Temple and Lehmann bounds for a sum of inverse powers in the g wave

In the continuum in three dimensions, H = −∇² + V(r) (ħ = 1, mass ½), with V(r) = −6/r + 0.5/r³. Bound the lowest level E with ℓ = 4, using N-term polynomials in r times r⁵ e^(−0.6r) or in r² times r⁵ e^(−0.03r²) as reduced radial functions. Errors are relative to the binding energy.

Bounds are rounded outwards (lower ones down, upper ones up), and Temple's parameter ρ is rounded down. Errors and the gap come from the printed numbers.

Temple's bound, E ≥ ⟨H⟩ − σ²/(ρ − ⟨H⟩) with σ² = ⟨H²⟩ − ⟨H⟩², follows from (H − E)(H − ρ) ≥ 0. It needs a ρ above ⟨H⟩ and no higher than the rest of this sector's spectrum. Interval arithmetic shows V ≥ −0.000545 − 5.99/r. That Coulomb potential, a constant plus −b/r with b = 5.99, adds −b²/(2n + 10)² to that constant for n nodes. It therefore has its second level at −0.000545 − (5.99/12)² ≈ −0.2497, so take ρ = −0.25. For reference, node counting gives −0.358810096 < E < −0.358810094. The tables give the N-term Ritz upper bound, that state's variance and Temple bound, and Lehmann's lower bound. Brackets give errors from the middle of the node count's interval.

For u = r⁵ e^(−0.6r), Hu/u = 0.5/r³ − 0.36. ⟨1/r³⟩ = 3/1250 = 0.0024, so ⟨H⟩ ≈ −0.358800. The square is 0.25/r⁶ − 0.36/r³ + 0.1296, so ⟨H²⟩ ≈ 0.000004937 − 0.000864000 + 0.129600000 ≈ 0.128740937 and σ² ≈ 3.497×10⁻⁶. Temple subtracts (3.497×10⁻⁶)/0.1088 ≈ 0.00003214.
With u normalized and ru added, the matrices of 1, H and H² are S ≈ [[1, 9.16667], [9.16667, 91.6667]], H ≈ [[−0.3588, −3.292], [−3.292, −31.94]] and G ≈ [[0.128741, 1.18164], [1.18164, 11.2721]]. From the unrounded entries, Ritz's equation is λ² + 0.586036364λ + 0.0815312291 ≈ 0. Lehmann's bound, the best Temple bound in the span, is the root below ρ of det(G − ρH − λ(H − ρS)), here λ² + 0.402035490λ + 0.0155077719 ≈ 0.
N | Ritz | its σ² | its Temple bound | Lehmann
1 | −0.358800 (0.0028%) | 3.50×10⁻⁶ | −0.358833 (0.0064%) | −0.358833 (0.0064%)
2 | −0.35880895 (0.00032%) | 1.17×10⁻⁶ | −0.3588198 (0.0027%) | −0.3588163 (0.0017%)
3 | −0.35880972 (0.00010%) | 6.29×10⁻⁷ | −0.3588156 (0.0015%) | −0.3588136 (0.00098%)
4 | −0.35880995 (0.000040%) | 3.59×10⁻⁷ | −0.3588133 (0.00089%) | −0.3588123 (0.00061%)
6 | −0.358810064 (8.6×10⁻⁶%) | 1.36×10⁻⁷ | −0.3588114 (0.00036%) | −0.35881102 (0.00026%)
At N = 6 (70 ms), the Ritz state's innermost 1% of probability carries 94% of σ², and its outermost 1% carries 1%.

For u = r⁵ e^(−0.03r²), Hu/u = 0.5/r³ − 6/r + 0.66 − 0.0036r². ⟨1/r³⟩ = 16√6/(13125√π) ≈ 0.00168470, ⟨1/r⟩ = 128√6/(1575√π) ≈ 0.112313 and ⟨r²⟩ = 275/3 ≈ 91.6667, so ⟨H⟩ ≈ −0.343036. The square is 0.25/r⁶ − 6/r⁴ + 0.66/r³ + 36/r² − 7.9236/r + 0.4356 + 0.0432r − 0.004752r² + 0.00001296r⁴, so ⟨H²⟩ ≈ 0.00000137 − 0.00137143 + 0.00111190 + 0.48000000 − 0.88992344 + 0.43560000 + 0.40432687 − 0.43560000 + 0.12870000 ≈ 0.1228453 and σ² ≈ 0.005172. Temple subtracts 0.005172/0.09304 ≈ 0.05559.
Adding r²u gives S ≈ [[1, 91.6667], [91.6667, 9930.56]], H ≈ [[−0.343036, −31.3504], [−31.3504, −3158.89]] and G ≈ [[0.122845, 11.1168], [11.1168, 1082.51]]. From the unrounded entries, Ritz's equation is λ² + 0.535326λ + 0.0659565 ≈ 0. Lehmann's is λ² + 0.364364λ − 0.0128248 ≈ 0.
N | Ritz | its σ² | its Temple bound | Lehmann
1 | −0.343 (4.4%) | 0.00517 | −0.399 (11%) | −0.399 (11%)
2 | −0.343 (4.4%) | 0.00524 | −0.400 (11%) | −0.397 (11%)
3 | −0.3546 (1.2%) | 0.00268 | −0.381 (6.2%) | −0.372 (3.7%)
4 | −0.3550 (1.1%) | 0.00259 | −0.380 (5.9%) | −0.371 (3.4%)
6 | −0.3575 (0.37%) | 0.00146 | −0.372 (3.7%) | −0.3643 (1.5%)
8 | −0.35826 (0.15%) | 0.000867 | −0.3663 (2.1%) | −0.3615 (0.75%)
At N = 8 (90 ms), the Ritz state's innermost 1% of probability carries 62% of σ², and its outermost 1% carries 4%.

With ρ = −0.25, the tables give at best −0.35881102 ≤ E ≤ −0.358810064, a gap of 0.00027%.